Three quarks of masses 2, 3 and 3 with a Coulomb strength of 0.4

In the 3D continuum (ħ = 1), with no exchange symmetry imposed, H = p₁²/4 + p₂²/6 + p₃²/6 + Σ (rᵢⱼ − 0.4/rᵢⱼ). Bound the lowest energy E at zero total momentum.

Final and intermediate bounds are rounded outwards (lower ones down, upper ones up), with their coefficients rounded in the safe direction. Gaps come from the printed numbers.

1. Sharing the kinetic energy. Each of these momenta is conjugate to its pair's separation, and is squared using p₁ + p₂ + p₃ = 0:
k₁₂ = 0.57p₁ − 0.43p₂, k₁₂² = 0.57p₁² + 0.43p₂² − 0.2451p₃²
k₁₃ = 0.57p₁ − 0.43p₃, k₁₃² = 0.57p₁² − 0.2451p₂² + 0.43p₃²
k₂₃ = p₂/2 − p₃/2, k₂₃² = −p₁²/4 + p₂²/2 + p₃²/2
The kinetic energy is at least 0.27k₁₂² + 0.27k₁₃² + 0.233k₂₃², term by term:
p₁²: 0.57·0.27 + 0.57·0.27 − (1/4)·0.233 ≤ 1/4
p₂²: 0.43·0.27 − 0.2451·0.27 + (1/2)·0.233 ≤ 1/6
p₃²: −0.2451·0.27 + 0.43·0.27 + (1/2)·0.233 ≤ 1/6

2. The pairs. H is at least the sum of three pair Hamiltonians, each its ak² plus its potential. If φu > 0 and Q = r(h − ε)(φu)/φ ≥ 0, then h ≥ ε, by Barta's inequality. The polynomial u is the series solution of Q = 0, cut off and rounded down.
As 0.27 ≥ 1/3.71, pairs 12 and 13 are each at least h/3.71, with h = −∇² − 1.484/r + 3.71r.
ε = 3.36, φ = exp(−3.3r): Q = −ru″ − (2 − 6.6r)u′ + (5.116 − 14.25r + 3.71r²)u.
Then u = 1 + 2.558r + 2.619r² + 1.269r³ gives Q ≥ 0.005528r + 0.000104r² + 3.7878r³ − 8.3668r⁴ + 4.7079r⁵ ≥ 0, as 8.3668² ≤ 4·3.7878·4.7079.
As 0.233 ≥ 1/4.30, pair 23 is at least h/4.30, with h = −∇² − 1.72/r + 4.30r.
ε = 3.43, φ = exp(−3.5r): Q = −ru″ − (2 − 7r)u′ + (5.28 − 15.68r + 4.3r²)u.
Then u = 1 + 2.64r + 2.789r² + 1.389r³ gives Q ≥ 0.0052r + 0.00872r² + 4.1234r³ − 9.7869r⁴ + 5.9727r⁵ ≥ 0, as 9.7869² ≤ 4·4.1234·5.9727.
So E ≥ 3.36/3.71 + 3.36/3.71 + 3.43/4.30 ≥ 2.608.

3. A Gaussian. Take ψ = exp(−(3r₁₂² + 3r₁₃² + 4r₂₃²)/2), and read its coefficients as conductances, with Laplacian
L = [6, −3, −3; −3, 7, −4; −3, −4, 7].
With node 3 grounded, its inverse is [7, 3; 3, 6]/33.
The resistances Rᵢⱼ are 7 (12), 7 (13) and 6 (23), over 33. Each component of rᵢⱼ has the variance Rᵢⱼ/2, so ⟨r⟩ = 2√(R/π) and ⟨1/r⟩ = 2/√(πR), while ⟨pᵢ²⟩ = 3Lᵢᵢ/2. The kinetic energy is (3/4)(6/2 + 7/3 + 7/3) = 23/4, Σ⟨1/r⟩ = 2√(33/π)·(1/√7 + 1/√7 + 1/√6) ≥ 7.5462, and Σ⟨r⟩ = 2(√7 + √7 + √6)/√(33π) ≤ 1.5206.

4. The upper bound. Stretching that state by t gives ⟨H⟩ ≤ 23/(4t²) + 1.5206t − 3.0184/t. At t = 1.63, E ≤ 2.791.

Result: 2.608 ≤ E ≤ 2.791. The gap is 8.5% of the trial state's kinetic energy, (23/4)/1.63² ≈ 2.16. Exact pair levels, which guided each ε, would give 2.684, and a basis of Gaussians gives 2.721 (both uncertified).

Second case. With no exchange symmetry imposed, H = p₁²/4 + p₂²/6 + p₃²/6 + Σ (rᵢⱼ − 0.6/rᵢⱼ).

1. Sharing the kinetic energy. As in the last case.

2. The pairs.
As 0.27 ≥ 1/3.71, pairs 12 and 13 are each at least h/3.71, with h = −∇² − 2.226/r + 3.71r.
ε = 2.02, φ = exp(−3r): Q = −ru″ − (2 − 6r)u′ + (3.774 − 11.02r + 3.71r²)u.
Then u = 1 + 1.887r + 1.237r² gives Q ≥ 0.001538r + 2.4276r² − 6.6310r³ + 4.5892r⁴ ≥ 0, as 6.6310² ≤ 4·2.4276·4.5892.
As 0.233 ≥ 1/4.30, pair 23 is at least h/4.30, with h = −∇² − 2.58/r + 4.30r.
ε = 1.76, φ = exp(−3.2r): Q = −ru″ − (2 − 6.4r)u′ + (3.82 − 12r + 4.3r²)u.
Then u = 1 + 1.91r + 1.25r² gives Q ≥ 0.0202r + 2.155r² − 6.787r³ + 5.375r⁴ ≥ 0, as 6.787² ≤ 4·2.155·5.375.
So E ≥ 2.02/3.71 + 2.02/3.71 + 1.76/4.30 ≥ 1.498.

3. A Gaussian. As in the last case.

4. The upper bound. Stretching that state by t gives ⟨H⟩ ≤ 23/(4t²) + 1.5206t − 4.5277/t. At t = 1.47, E ≤ 1.817.

Result: 1.498 ≤ E ≤ 1.817. The gap is 12.0% of the trial state's kinetic energy, (23/4)/1.47² ≈ 2.66. Exact pair levels would give 1.622, and a basis of Gaussians gives 1.687 (both uncertified).